A lower bound from an effective Hamiltonian: two B–C π bonds of the singlet B=C=N[CH]

The singlet C₂H₂BN (SMILES B=C=N[CH], with its heavy atoms numbered from the left). It lies in the xy plane. Bond lengths in Å: B–C2 1.35. We keep 4 electrons in 4 localized RHF/cc-pVDZ orbitals, and freeze the other 22. Filled in the mean field: 1 = π(B–C2), 2 = πz(B–C2). Empty: 3 = π*(B–C2), 4 = πz*(B–C2).
H = Σ h_pq E_pq + ½ Σ (pq|rs) (E_pq E_rs − δ_qr E_ps), where E_pq = a†_p↑ a_q↑ + a†_p↓ a_q↓. It is defined by these rounded integrals, in millihartree, with h_pq = h_qp and (pq|rs) = (qp|rs) = (rs|pq). Any others are small, and are set to zero.
h11 = −1510, h22 = −1477, h33 = −1061, h44 = −1078, h13 = 122, h24 = 154
(11|11) = 413, (11|22) = 378, (11|33) = 356, (11|44) = 349, (22|22) = 409, (22|33) = 344, (22|44) = 382, (33|33) = 427, (33|44) = 393, (44|44) = 432
(12|12) = 16, (13|13) = 80, (14|14) = 9, (23|23) = 9, (24|24) = 94, (34|34) = 18
(11|13) = −53, (11|24) = −54, (22|13) = −35, (22|24) = −50, (33|13) = 37, (33|24) = 26, (44|13) = 17, (44|24) = 20
(12|14) = −5, (12|23) = −2, (12|34) = 11, (13|24) = 70, (14|23) = 8, (14|34) = 3, (23|34) = 5

The aim is a lower bound on the lowest singlet level of one symmetry from a small matrix. The search is for the few configurations that have to be treated exactly. The exact low levels and their states were computed first, by diagonalization. No proof relies on them, but they were used to pose the problem, and help to choose the symmetry, where to start, which bounds to try or keep and when to stop. A ket such as |u2d0⟩ is the normalized, spin-adapted configuration with those occupations n1, n2, …, where u and d are single electrons that raise and lower the running spin by ½ (Condon–Shortley phases, creators in orbital order). Numbers are shown rounded, so 0.00 need not be exactly zero, and bounds are rounded outwards. Any number whose inputs aren't all shown comes from unrounded values, and a list of the lowest or largest may stop within a tie.

Setting up
Every term of H conserves the parity of n2 + n4. E₁ ≤ E₂ ≤ … are the levels of H on the 12 singlet configurations of 4 electrons with n2 + n4 even.
Measure energies from ⟨2200|H|2200⟩ = 2h11 + 2h22 + (11|11) + (22|22) + 4(11|22) − 2(12|12) = −2·1510 − 2·1477 + 413 + 409 + 4·378 − 2·16 = −3672. The mean field of |2200⟩, F_pq = h_pq + Σ_r n_r [(pq|rr) − ½(pr|rq)], has F11 = −357, F22 = −328, F33 = 250 and F44 = 281, with the rest at most 1 in size.
The lowest diagonal energies:
  |2200⟩ at 0
  ⟨u2d0|H|u2d0⟩ = F33 − F11 − (11|33) + 2(13|13) = 250 + 357 − 356 + 2·80 = 411 (π → π*)
  ⟨2u0d|H|2u0d⟩ = F44 − F22 − (22|44) + 2(24|24) = 281 + 328 − 382 + 2·94 = 415 (πz → πz*)
  |2020⟩ at 634, |udud⟩ at 686

Round 1
Gershgorin's theorem, with positive weights w, comes from a square (w_g c_f ± w_f c_g)² in the amplitudes of each two coupled configurations. Outside a chosen model space, it puts H above the diagonal matrix G_f = H_ff − R_f/w_f, with R_f = Σ |H_fg| w_g over the others outside. If the model space has m configurations, then by min-max level m + 1 is at least the lowest row G_f.
Take |2200⟩ as the model space. To reach a target t, start at w = 1 and keep raising each weight to the first whole number above R_f/(H_ff − t).
Take the target t = −20, the best for the fold below of ten that were tried, each raised by bisection as far as limited weights allow. Three rows fall short, needing 642/431 = 1.5 for |u2d0⟩, 555/435 = 1.3 for |2u0d⟩ and 1019/830 = 1.2 for |uudd⟩. The weights settle at 8 for |u2d0⟩; 7 for |2u0d⟩; 6 for |uudd⟩; 5 for |udud⟩; 4 for |2002⟩, |0220⟩, |u0d2⟩ and |0u2d⟩; 3 for |0022⟩; 1 elsewhere. For example:
  |u2d0⟩: 411 − (129·7 to |2u0d⟩ + 132·4 to |0u2d⟩ + 1741 to 6 others)/8 = 14.5
Let i and j run over a model space, and on the span of the other configurations let H be at least a diagonal matrix with entries b_f > e. Completing the square in their amplitudes folds them into the effective Hamiltonian M_ij = H_ij − Σ_f H_if H_fj/(b_f − e) (Löwdin's partitioning). As H − e has no more negative eigenvalues than M − e, and M falls as e rises, level k is at least the lesser of e and M's k-th eigenvalue.
Fold into |2200⟩, with b_f = G_f and e = −157. This e is a round value near the best one, which was found numerically. The largest terms:
  |2002⟩: coupling 94; H_ff = 719, b_f − e = 248
  |uudd⟩: coupling −107; H_ff = 810, b_f − e = 210
  |udud⟩: coupling −78; H_ff = 686, b_f − e = 242
  |0220⟩: coupling 80; H_ff = 790, b_f − e = 155
Then:
  M11 = 0 − 107²/210 − 80²/155 − 94²/248 − … = −157.31
So E₁ ≥ −157.4.
A configuration with the coupling v to M's eigenvector costs the bound v²/(b_f − e), against a second-order estimate of v²/(H_ff − e). Moving it into the model space should save about the difference, but moving in a low configuration may instead raise every b_f.
Candidates:
  |2u0d⟩: H_ff = 415, v = 1.4, cost 0.012, estimate 0.003
  |u2d0⟩: H_ff = 411, v = 1.4, cost 0.012, estimate 0.0035
  |uudd⟩: H_ff = 810, v = −107, cost 55, estimate 12
  |0220⟩: H_ff = 790, v = 80, cost 41, estimate 6.8
Moving in each one, with a new scan of the targets for each:
  |2u0d⟩, with t = 0.2 H_ff − 30: E₁ ≥ −142
  |u2d0⟩, with t = 130: E₁ ≥ −125
  |uudd⟩, with t = 0.5 H_ff − 200: E₁ ≥ −87
  |0220⟩, with t = 40: E₁ ≥ −118

Round 2
Take |2200⟩ and |uudd⟩ as the model space.
Take the target t = 0.5 H_ff − 200. Four rows fall short, the worst needing 555/405.5 = 1.4 for |u2d0⟩, 497/407.5 = 1.2 for |2u0d⟩ and 975/872.5 = 1.1 for |0u2d⟩. The weights settle at 40 for |u2d0⟩; 35 for |2u0d⟩; 30 for |0u2d⟩; 28 for |u0d2⟩; 25 for |udud⟩ and |0220⟩; 21 for |0022⟩; 19 for |2002⟩; 4 for |2020⟩ and |0202⟩. For example:
  |u2d0⟩: 411 − (129·35 to |2u0d⟩ + 132·30 to |0u2d⟩ + 7486 to 5 others)/40 = 12
Fold into |2200⟩ and |uudd⟩, with b_f = 0.5 H_ff − 200 and e = −87. The largest terms:
  |2002⟩: couplings 94, −121; H_ff = 719, b_f − e = 246.5
  |u2d0⟩: couplings 1.4, −87; H_ff = 411, b_f − e = 92.5
  |udud⟩: couplings −78, 135; H_ff = 686, b_f − e = 230
  |u0d2⟩: couplings 0, −185; H_ff = 1270, b_f − e = 522
  |0220⟩: couplings 80, −121; H_ff = 790, b_f − e = 282
Then:
  M11 = 0 − 94²/246.5 − 78²/230 − 80²/282 − … = −85.7
  M22 = 810 − 87²/92.5 − 135²/230 − 185²/522 − … = 363.8
  M12 = −107.4 + 94·121/246.5 + 78·135/230 + 80·121/282 + … = 20.2
M's lower triangle:
  |2200⟩: −85.7
  |uudd⟩: 20.2, 363.8
Its eigenvalues are −86.6 and 364.7. So E₁ ≥ −87.
The eigenvector for E₁ is (1.00, −0.04). Candidates:
  |2u0d⟩: H_ff = 415, v = 4.04, cost 0.17, estimate 0.033
  |2002⟩: H_ff = 719, v = 99, cost 40, estimate 12
  |u2d0⟩: H_ff = 411, v = 5.3, cost 0.30, estimate 0.056
  |udud⟩: H_ff = 686, v = −84, cost 31, estimate 9.1
  |0220⟩: H_ff = 790, v = 85.3, cost 26, estimate 8.3
Moving in each pair, with a new scan of the targets for each, but keeping equal weights where they do nearly as well:
  |2u0d⟩ and |2002⟩, with t = 160: E₁ ≥ −50.2
  |2u0d⟩ and |u2d0⟩, with t = 460: E₁ ≥ −46.9
  |2u0d⟩ and |udud⟩, with equal weights: E₁ ≥ −46.2
  |2u0d⟩ and |0220⟩, with equal weights: E₁ ≥ −49.4
  |2002⟩ and |u2d0⟩, with t = 310: E₁ ≥ −45.0
  |2002⟩ and |udud⟩, with t = 0.5 H_ff − 120: E₁ ≥ −49.7
  |2002⟩ and |0220⟩, with t = 0.5 H_ff − 100: E₁ ≥ −47.6
  |u2d0⟩ and |udud⟩, with equal weights: E₁ ≥ −45.8
  |u2d0⟩ and |0220⟩, with equal weights: E₁ ≥ −51.8
  |udud⟩ and |0220⟩, with t = 0.5 H_ff − 90: E₁ ≥ −52.8

Round 3
Take |2200⟩, |uudd⟩, |2002⟩ and |u2d0⟩ as the model space.
Take the target t = 310. Two rows fall short, needing 267/105 = 2.5 for |2u0d⟩ and 382/376 = 1.0 for |udud⟩. The weights settle at 8 for |2u0d⟩; 4 for |udud⟩; 3 for |0220⟩, |u0d2⟩ and |0u2d⟩; 2 for |0022⟩; 1 elsewhere. For example:
  |2u0d⟩: 415 − (132·3 to |u0d2⟩ + 80·3 to |0u2d⟩ + 178 to 3 others)/8 = 313
Fold into |2200⟩, |uudd⟩, |2002⟩ and |u2d0⟩, with b_f = G_f and e = −45. The largest terms:
  |2u0d⟩: couplings 1.4, −59, 100, 129; H_ff = 415, b_f − e = 358
  |udud⟩: couplings −78, 135, −48, −64; H_ff = 686, b_f − e = 427
  |u0d2⟩: couplings 0, −185, 141, 94; H_ff = 1270, b_f − e = 529
  |0220⟩: couplings 80, −121, 0, 129; H_ff = 790, b_f − e = 483
  |0u2d⟩: couplings 0, −175, 0, 132; H_ff = 1345, b_f − e = 496
  |0022⟩: couplings 0, −107, 80, 0; H_ff = 1789, b_f − e = 656
Then:
  M11 = 0 − 78²/427 − 80²/483 − 9²/466 − … = −27.8
  M22 = 810 − 185²/529 − 175²/496 − 135²/427 − … = 582.3
  M33 = 719 − 141²/529 − 100²/358 − 80²/656 − … = 636.8
  M44 = 411 − 129²/358 − 132²/496 − 129²/483 − … = 268.7
  M24 = −87.0 + 175·132/496 + 185·94/529 + 121·129/483 + … = 66.2
M's lower triangle:
  |2200⟩: −27.8
  |uudd⟩: −62.9, 582.3
  |2002⟩: 84.2, −28.0, 636.8
  |u2d0⟩: −32.3, 66.2, −68.7, 268.7
Its eigenvalues are −44.9, 245.6, 573.8 and 685.5. So E₁ ≥ −45.

A trial state for E₁
Let ψ be the normalized lowest state in a trial space of selected configurations, with the mean μ (an upper bound), the residual r = (H − μ)ψ and the variance σ² = |r|². Select |2200⟩, |uudd⟩, |2002⟩ and |u2d0⟩. Then μ = −22.5 and σ² = 10200. Here ψ = 0.99|2200⟩ + 0.11|uudd⟩ − 0.11|2002⟩ + 0.02|u2d0⟩.
The largest |r| are 68 on |0220⟩, 58 on |udud⟩ and 34 on |u0d2⟩. Add all above 30, and then any whose new residuals are above it, which takes the trial space from four to eight configurations. Then μ = −34.86 and σ² = 547.

Result
So E₁ lies in [−45, −34.8], a window of 10.2. Diagonalization gives E₁ = −35.43 and E₂ = 256 (computed).